One electron on the bare nuclei of C₃H₄O (SMILES C#COC)

The 8 nuclei of C₃H₄O are fixed by this idealized Z-matrix, in bohr and degrees:
C1
C2 C1 2.25
O3 C2 2.5 C1 180
C4 O3 2.7 C2 111
H5 C1 2 C2 180
H6 C4 2.05 O3 111 C2 −60
H7 C4 2.05 O3 111 C2 60
H8 C4 2.05 O3 108 C2 180
One nonrelativistic electron in ℝ³ has H = −½Δ − Σ Zᵢ/rᵢ in atomic units. We enclose the deepest levels of this ion, C₃H₄O²⁹⁺.

Bounds are rounded outwards (lower ones down, upper ones up). Percentages come from the printed numbers.

Near a nucleus Z, the other 7 attract by Φ + U₁ + U₂ + …, where the multipole Uₗ has the angular mean square (Mₗrˡ)²/(2l+1), so M₁ is the field. Its 1s level should be near e = −Z²/2 − Φ. Distances are shown rounded, but all sums use them unrounded.
C1: Φ = 6/2.25 + 8/4.75 + 6/6.25 + 1/2 + 2×1/6.42 + 1/8.13 ≈ 6.246, so e ≈ −24.246. The fields, 1.2 from C2, 0.35 from O3, 0.25 from H5, 0.15 from C4 and 3 more, combine to M₁ = 1.49; M₂ = 0.750 and M₃ = 0.190.
C2: Φ = 6/2.25 + 8/2.5 + 6/4.29 + 1/4.25 + 2×1/4.84 + 1/6.02 ≈ 8.081, so e ≈ −26.081. The fields, 1.3 from O3, 1.2 from C1, 0.33 from C4, 0.055 from H5 and 3 more, combine to M₁ = 0.463; M₂ = 1.10 and M₃ = 0.037.
O3: Φ = 6/4.75 + 6/2.5 + 6/2.7 + 1/6.75 + 2×1/3.93 + 1/3.86 ≈ 6.801, so e ≈ −38.801. The fields, 0.96 from C2, 0.82 from C4, 0.27 from C1, 0.067 from H8 and 3 more, combine to M₁ = 1.28; M₂ = 0.468 and M₃ = 0.240.
C4: Φ = 6/6.25 + 6/4.29 + 8/2.7 + 1/8.12 + 3×1/2.05 ≈ 6.909, so e ≈ −24.909. The fields, 1.1 from O3, 0.33 from C2, 0.24 from H6, 0.24 from H7 and 3 more, combine to M₁ = 1.28; M₂ = 0.352 and M₃ = 0.250.

Cutting space into disjoint balls and their exterior, with Neumann conditions, lowers every level. For a nucleus alone in a ball of radius d, the slopes of hydrogen's regular s and p solutions at Zd give floors, in units of Z²: O (d = 0.9) has its first two levels above −0.501×64 and −0.167×64; C (d = 0.9) has its first two levels above −0.504×36 and −0.183×36; H (d = 0.6) has no level under −2.557. In O3's ball the others attract by at most Σ Z/(distance − 0.9) ≈ 6/3.85 + 6/1.6 + 6/1.8 + 1/5.85 + 2×1/3.03 + 1/2.96, which rounds up to 9.9. The exterior's potential is harmonic, so it is lowest on some ball's surface. For each ball, here are that attraction, the floors under its first two levels, and the floor under the potential on its surface.
ball | others | first | second | surface
C1 | 9.1 | −27.3 | −15.7 | −15.8
C2 | 12.3 | −30.5 | −18.9 | −19.0
O3 | 9.9 | −42.0 | −20.6 | −18.8
C4 | 10.1 | −28.3 | −16.7 | −16.8
H6 (the worst H) | 9.9 | −12.5 | – | −11.6
So at most 4 levels lie under ρ = −20.6, set by O3's second level, and the ground energy is at least −42, against −450 for the united atom.

With that count, Temple's lower bound lies about σ²/(−20.6 − e) under the energy of a trial function with variance σ². A plain 1s has σ² ≈ M₁²/Z² + 9M₂²/2Z⁴ + 45M₃²/Z⁶. The factor 1 + Σ Uₗ(1/(lZ²) + r/((l+1)Z)), over l ≤ L, cancels those multipoles and gains about 9M₁²/4Z⁴ + 15M₂²/2Z⁶ + 525M₃²/8Z⁸.
C1: σ² ≈ 1.49²/36 + 0.750²/288 + 0.190²/1037 ≈ 0.064, and with every remainder bounded it is at most 0.064, costing 0.064/3.65 = 0.018. Polarizing gains 0.0039 + 9.0×10⁻⁵ + 1.4×10⁻⁶, and leaves σ² ≤ 0.0030, 0.00029, 0.00022 for L = 1, 2, 3.
C2: σ² ≈ 0.463²/36 + 1.10²/288 + 0.037²/1037 ≈ 0.010, and with every remainder bounded it is at most 0.011, costing 0.011/5.48 = 0.0020. Polarizing gains 0.00037 + 0.00019 + 5.3×10⁻⁸, and leaves σ² ≤ 0.0044, 5.4×10⁻⁵, 5.4×10⁻⁵ for L = 1, 2, 3.
O3: σ² ≈ 1.28²/64 + 0.468²/910 + 0.240²/5825 ≈ 0.026, and with every remainder bounded it is at most 0.027, costing 0.027/18.2 = 0.0015. Polarizing gains 0.00090 + 6.3×10⁻⁶ + 2.3×10⁻⁷, and leaves σ² ≤ 0.00027, 1.9×10⁻⁵, 6.8×10⁻⁶ for L = 1, 2, 3.
C4: σ² ≈ 1.28²/36 + 0.352²/288 + 0.250²/1037 ≈ 0.046, and with every remainder bounded it is at most 0.047, costing 0.047/4.31 = 0.011. Polarizing gains 0.0028 + 2.0×10⁻⁵ + 2.4×10⁻⁶, and leaves σ² ≤ 0.00086, 0.00019, 0.00011 for L = 1, 2, 3.

Lehmann's method treats the 4 functions together: if (H−λ)(H−ρ) is negative on the span of m of them, m levels lie between λ and ρ. Terms between sites are bounded by Cauchy–Schwarz. This and Ritz's upper bounds take 0.4 s of interval arithmetic. The table has each level's enclosure without polarization, its widths before rounding as L grows, and the best enclosure.
level | near | L=0 | widths at L=1, 2, 3 | best | width/Φ
1 | O3 | [−38.8026, −38.8011] | 1×10⁻⁵, 1×10⁻⁶, 3×10⁻⁷ | [−38.8020535, −38.8020530] | 7×10⁻⁶%
2 | C2 | [−26.0831, −26.0811] | 0.0008, 1×10⁻⁵, 1×10⁻⁵ | [−26.08174, −26.08172] | 0.0002%
3 | C4 | [−24.921, −24.909] | 0.0002, 4×10⁻⁵, 2×10⁻⁵ | [−24.91227, −24.91224] | 0.0004%
4 | C1 | [−24.264, −24.245] | 0.0008, 8×10⁻⁵, 6×10⁻⁵ | [−24.24960, −24.24953] | 0.001%

The C levels spread over at least 1.83, from C2 up to C1. To more digits C1's e is in [−24.2455609, −24.2455608], so level 4 lies between 0.00396 and 0.00404 below it. The balls' −42 was 8.2% too low.